Torsional levels of (E)-crotonic acid

Let φ be the O(terminal)–C–C–C dihedral angle of (E)-crotonic acid (SMILES C/C=C/C(=O)O), with the dihedral O–C–O–H near 0°. In cm⁻¹, on 2π-periodic functions,

H = −(d/dφ)F(d/dφ) + V, F = 1.51 − 0.02 cos φ + 0.09 cos 2φ,
V = 1155 − 62 cos φ − 1144 cos 2φ − 5 cos 3φ + 56 cos 4φ.

V was fitted to MP2/def2-TZVP energies along a relaxed scan (rms error 5 cm⁻¹), and F to the inverse reduced moment of inertia; the rounded numbers define H. Let E₀ < E₁ < … be the levels whose states are even in φ. Bound the ground level E₀ and the spacings above it, and find what they prove about the shape of (E)-crotonic acid. All claims are about this model, not about experiment.

Bounds, including derived ones, the tabulated min U and any figure marked "at least", are rounded outwards (lower ones down, upper ones up). Percentages come from the printed numbers.

Between 0° and 180°, V peaks at 90° (2355.2). The well at 0° has V = 0.000 and V″ = 3787.00, so its harmonic quantum is √(2·1.58000·3787.00) = 109.393 and its harmonic ground level 54.697. The well at 180° has V = 134.000 and V″ = 3573.00, so its harmonic quantum is √(2·1.62000·3573.00) = 107.594 and its harmonic ground level 187.797.

For any S(φ), Barta's inequality with exp S gives E₀ ≥ min U, where U = V − (FS′)′ − FS′². A cosine series S makes U a polynomial in cos φ, whose minimum is checked by Sturm's theorem.

S = 34.4 cos φ gives U ≈ 288.189 − 5.687 cos φ − 304.502 cos 2φ − 6.273 cos 3φ + 82.626 cos 4φ, with the minima 54.184 at 7° and 76 at 166°.

S = 35.15 cos φ − 0.19 cos 2φ gives a U with the minima 54.203 at 7° and 54.444 at 156°.

S = 38.647113 cos φ + 0.068939 cos 2φ − 0.495884 cos 3φ gives a U with the minima 54.446663 at 0°, 54.446656 at 12° and 54.446782 at 125°.

cosines in S | best min U found | distance to the upper bound 54.446919, relative to the zero-point energy 54.4 | time
1 | 54.18 | 0.49% | 90 ms
2 | 54.20 | 0.45% | 100 ms
3 | 54.44665 | 0.00049% | 300 ms

Excited levels need another argument. Keep cos mφ for m ≤ M. Within the omitted waves H ≥ 1.41m², and only the first 4 of them couple back, so a finite matrix bounds every level from below. That floor passes E₁ only from m ≈ √(187.5/1.41) = 11.5. The upper ends are Ritz values, and the results after this table use M = 36. Rows that would repeat the one above are left out.

M | E₀ | E₁ | time
6 | [−231, 97] | [−175, 227] | 6 ms
12 | [−62, 56] | [6, 189] | 10 ms
18 | [54.406, 54.456] | [187.45, 187.56] | 10 ms
24 | [54.446909, 54.446924] | [187.547382, 187.547390] | 20 ms
30 | [54.446918, 54.446919] | [187.547387, 187.547388] | 30 ms

In this table Barta's bound with 3 cosines is passed at M = 24. The lowest harmonic level, 54.697, is too high by at least 0.24.

With E₁ in [187.547387, 187.547388], the spacing E₁ − E₀ is 133.10 to 133.11. The same truncation works in the other sector, where the bounds are subtracted before rounding. Among sin mφ, the lowest level is 108.71 to 108.72 above E₀. E₀ is about 2300.8 below the lowest peak, at 90°.

Which levels belong to the well at 180°? A Ritz vector's residual, over the certified distance to the neighbouring levels, bounds the error in any probability (Davis–Kahan), here by 2×10⁻⁸. The weights from 90° to 180°, with its symmetric images, are:

level | energy | weight
E₀ | [54.446918, 54.446919] | ≤ 0.001
E₁ | [187.547387, 187.547388] | ≥ 0.999

So E₁ is the first of these levels to lie mostly in that range, and it is below the well's rim, 2355.2. That conformer of (E)-crotonic acid is 133.10 to 133.11 cm⁻¹ above the ground level. Against the well at 0°, the minima alone would say 134.00, and the harmonic levels 133.10.

Gaps and ratios use the printed bounds unless stated. Intermediate decimals and uncertified values are each rounded from full precision.